Glauber dynamics of the Ising ferromagnet in a field on the diamond lattice

Every site of the diamond lattice (each site has 4 neighbours) has a spin + or −. A configuration's weight has a factor 5/3 per bond with equal spins and 2 per +. At rate 1 each site is redrawn given the rest. Bound the generator's least nonzero decay rate Δ, for all large periodic systems whose sides are multiples of 6 cells.

All bounds and ranges are rounded outwards (lower limits down, upper ones up). The percentage width comes from the printed bounds.

Dobrushin's bound. A one-site difference between two coupled copies heals at rate 1. It spreads to a neighbour no faster than its influence, the total variation by which it changes that neighbour's law. So Δ ≥ 1 − Σ influence. Throughout, outside neighbours are treated as independent, even if shared or adjacent, which only adds cases. A site's law, as one neighbour (the partner) changes, with one row for each value of its odds:
other neighbours | odds +:− without the partner | P(+) if the partner is +, − | influence (decimals rounded up)
+++ | 250:27 | 1250/1331, 50/59 | 0.0917
++− | 10:3 | 50/59, 2/3 | 32/177
+−− | 6:5 | 2/3, 18/43 | 32/129
−−− | 54:125 | 18/43, 162/787 | 0.2128
Here 1 − (4·32/129) gives Δ ≥ 1/129.

Pairs. Minus the generator is a sum H of projectors hₓ = 1 − (conditional average over site x), which commute unless adjacent, so H² ≥ H + Σ{h,h′} over bonds. Also {h,h′} ≥ −c(h + h′), with c the two sites' maximal correlation given the rest. The largest distinct values:
their odds without each other | joint weights | c²
6:5, 6:5 | [[36,18], [18,25]] | 576²/(54·43·54·43) = 1024/16641
So the largest c equals the largest influence, and this gains nothing on Dobrushin.

The coefficient of h may depend on the other sites, which h leaves alone. An exact check shows {h,h′} + ah + a′h′ ≥ 0 with these a, listed by the site's odds without its partner, for partner +, −:
250:27 → 0.208, 0.021; 10:3 → 0.27, 0.08; 54:125 → 0.345, 0.208; 6:5 → 0.335, 0.162
Over its bonds, a site's a add up to 4·0.208 = 0.832 amid ++++; 0.021 + 3·0.27 = 0.831 amid +++−; 2·0.08 + 2·0.335 = 0.83 amid ++−−; 0.345 + 3·0.162 = 0.831 amid +−−−; 4·0.208 = 0.832 amid −−−−. The largest possible sum is 0.832, so Δ ≥ 0.168.

Clusters. A semidefinite program shares the products in H² among the bonds and the connected sets of k sites, so that each set's Σb{h,h′} + Σah is ≥ 0 for every boundary. Then Δ ≥ 1 − Σa, summed over the sets that contain a site.
k | shapes | boundary cases | Δ ≥ (each a constant) | Δ ≥ (each a depends on the neighbours) | unknowns in the latter | seconds
2 | 1 | 10 | 0.00774 | 0.171 | 8 | 0.02
3 | 1 | 40 | 0.0419 | 0.217 | 27 | 0.07
4 | 2 | 128 | 0.0690 | 0.277 | 50 | 0.8
5 | 3 | 519 | 0.131 | 0.354 | 105 | 21
Without the positive products of non-neighbours, k = 5 gives 0.201.

Upper bound. Δ ≤ ⟨H²⟩/⟨H⟩ for any test function. Take Σεₓuₓ, with u = 1, −1 on +, − and ε of one sign. With dₓ = hₓuₓ, the ratio is 1 + 2Σ_bonds Re(ε*ε′)⟨dd′⟩/Σ_sites |ε|²⟨d²⟩. Each average lies between its extremes over all boundary conditions of a surrounding patch:
patch | ⟨d²⟩ | ⟨dd′⟩ | Δ ≤
8 sites (0.01 s) | 0.317 to 0.807 | −0.174 to −0.035 | 0.827
10 sites (0.01 s) | 0.321 to 0.792 | −0.171 to −0.035 | 0.824
14 sites (0.03 s) | 0.331 to 0.744 | −0.16 to −0.037 | 0.802
20 sites (0.5 s) | 0.34 to 0.659 | −0.136 to −0.038 | 0.770
Per cell, the last is 1 + (−8·0.038)/(2·0.659). So 0.354 ≤ Δ ≤ 0.770, a width of 54% of the upper bound.